Two biased qubits with YY coupling, and one mode with anisotropic coupling

With Pauli matrices X, Y, Z and an untruncated oscillator a, in units of a's quantum,
H = 0.5(X₁ + Z₁ + X₂ + Z₂) − 0.5Y₁Y₂ + a†a + [(0.4(X₁ + X₂) + 0.2i(Y₁ + Y₂))a† + h.c.].
Bound the ground energy E from below, by sums of squares and by constraints on the ground state's moments.

Bounds are rounded outwards (lower ones down, upper ones up). Gaps and percentages come from the printed numbers, unless stated otherwise.

H is real and commutes with the relabelling (2 → 1, 1 → 2). A Ritz state with up to 8 quanta gives E ≤ −2.02444187, which is S ≈ 0.524 below the uncoupled level at −1.500. Dropping the square A†A with A = 0.4(X₁ + X₂) + 0.2i(Y₁ + Y₂) + a leaves −0.4 + 0.5(X₁ + X₂) + 0.66(Z₁ + Z₂) − 0.32X₁X₂ − 0.58Y₁Y₂, so E ≥ −2.2639, a gap of 0.46 S.

Any other squares A†A may be dropped too, if what remains acts on the qubits alone. Letting A combine a, a† and qubit operators of the same symmetry gives −2.0353, closing 95% of that gap. Further terms in A, the best pair first, with the runners-up in brackets:
Z₁Z₂a and Z₁Z₂a†: −2.0304, 98% closed (in their place, the pair with X₁X₂a would reach about −2.0333 and that with Y₁Y₂a −2.0341).
(Z₁a + Z₂a) and (Z₁a† + Z₂a†): −2.0258, 99% closed (in their place, the pair with (i(Y₁a + Y₂a)) would reach about −2.0304 and that with X₁X₂a −2.0304).
X₁X₂a and X₁X₂a†: −2.02488, 99.8% closed (in their place, the pair with (i(X₁Y₂a + Y₁X₂a)) would reach about −2.02488 and that with Y₁Y₂a −2.02488).

Pruned and rounded, such a certificate is H = R + Σ Qᵢⱼvᵢ†vⱼ, with Q positive semidefinite and given by its lower triangle:
v = (X₁ + X₂, i(Y₁ + Y₂), Z₁ + Z₂, Y₁Y₂, i(Y₁Z₂ + Z₁Y₂), a, a†),
Q = [0.218; −0.127, 0.2; −0.083, 0.155, 0.123; 0.047, −0.088, −0.07, 0.041; −0.064, 0.061, 0.045, −0.026, 0.025; 0.301, 0.073, 0.096, −0.055, −0.042, 0.916; 0.099, −0.127, −0.096, 0.055, −0.042, 0, 0.084].
Expanding reproduces H's terms with oscillators, here up to adjoints and relabelling:
X₁a: 0.301 + 0.099 = 0.4
iY₁a: −0.073 − 0.127 = −0.2
a†a: 0.916 + 0.084 = 1
Z₁a: 0.096 − 0.096 = 0
Y₁Y₂a: −0.055 + 0.055 = 0
iY₁Z₂a: 0.042 − 0.042 = 0
What remains is R = −1.257 + 0.138(X₁ + X₂) + 0.124(Z₁ + Z₂) − 0.486X₁X₂ + 0.076(X₁Z₂ + Z₁X₂) − 0.644Y₁Y₂ − 0.502Z₁Z₂, whose lowest eigenvalue gives E ≥ −2.054. This short version closes 88% of the first gap.

Allowing every A that is linear in the oscillator is the same as minimizing ⟨H⟩ over moments of degree 2 with all ⟨A†A⟩ ≥ 0, and gives −2.024453. An eigenstate also has ⟨[H, O]⟩ = 0, which that optimum violates. Of the most violated cases, these four gain most, with shares from unrounded bounds:
[H, X₁a] = −0.4 + 0.2Z₁ − 0.4X₁X₂ − 0.2iX₁Y₂ − X₁a + iY₁a + iZ₁Y₂a − 0.4(Z₁a² − Z₁a†a) has the mean 2.3e-4. Imposed alone, it closes under 1% of what is left.
[H, Z₁Z₂a] = −0.2(X₁Z₂ + Z₁X₂) − 0.4i(Y₁Z₂ + Z₁Y₂) − i(Y₁Z₂a + Z₁Y₂a) − Z₁Z₂a + 0.4(X₁Z₂a² − X₁Z₂a†a + Z₁X₂a² − Z₁X₂a†a) − 0.8i(Y₁Z₂a² + Y₁Z₂a†a + Z₁Y₂a² + Z₁Y₂a†a) has the mean 3.8e-4. Imposed alone, it closes under 1% of what is left.
[H, Z₁a] = −0.2X₁ − 0.4iY₁ − 0.4Z₁X₂ − 0.2iZ₁Y₂ − iY₁a − Z₁a − iX₁Y₂a + 0.4(X₁a² − X₁a†a) − 0.8i(Y₁a² + Y₁a†a) has the mean 2.1e-4. Imposed alone, it closes under 1% of what is left.
[H, iY₁a] = 0.2 − 0.4Z₁ − 0.4iY₁X₂ + 0.2Y₁Y₂ + X₁a − Z₁a − iY₁a − 0.8(Z₁a² + Z₁a†a) has the mean 2.8e-4. Imposed alone, it closes under 1% of what is left.
A ground state has ⟨O†[H, O]⟩ ≥ 0 as well, since O cannot lower its energy. One case limits the fourth moment:
O = a²: ⟨0.8(X₁a†²a + X₂a†²a) + 0.4i(Y₁a†²a + Y₂a†²a) + 2a†²a²⟩ ≤ 0.

In the table O runs over the products whose commutator fits the degree, and ⟨Oᵢ†[H, Oⱼ]⟩ is a positive matrix.
constraints | moments | lower bound | gap/S | time
degree 2: squares | 33 | −2.024453 | 2.1e-5 | 20 ms
and [H, O] | 33 | −2.0244483 | 1.2e-5 | 20 ms
and O†[H, O] | 33 | −2.0244483 | 1.2e-5 | 50 ms
degree 4: squares alone | 80 | −2.024453 | 2.1e-5 | 40 ms
and O†[H, O] for O = a² | 80 | −2.0244445 | 5.0e-6 | 50 ms
and [H, O] | 80 | −2.02444249 | 1.2e-6 | 60 ms
and O†[H, O] | 80 | −2.02444195* | 1.5e-7 | 0.2 s
*Proved, but the solver was too inaccurate to tell whether these constraints give more.
Squares of degree 4 alone gain nothing, as their quartic terms cannot cancel. The solver's residuals are bounded with the ground state's ‖aᵏψ‖ ≤ 1.2ᵏ, which follows from taking those powers for O. Maximizing ⟨H⟩ under the last row's constraints gives E ≤ −2.0244418 with no trial state.

With ⟨H⟩ held below the Ritz bound, the sixth row encloses these moments of the equal mixture of ground states:
moment | first row's optimum (uncertified) | proved
⟨X₁⟩ | −0.791 | [−0.7915, −0.7914]
⟨Z₁⟩ | −0.476 | [−0.4762, −0.4761]
⟨Y₁Y₂⟩ | 0.260 | [0.2597, 0.2598]
⟨X₁a⟩ | −0.592 | [−0.5921, −0.5920]
⟨iY₁a⟩ | 0.171 | [0.1713, 0.1714]
⟨a²⟩ | 0.405 | [0.4051, 0.4052]
⟨a†a⟩ | 0.457 | [0.4573, 0.4574]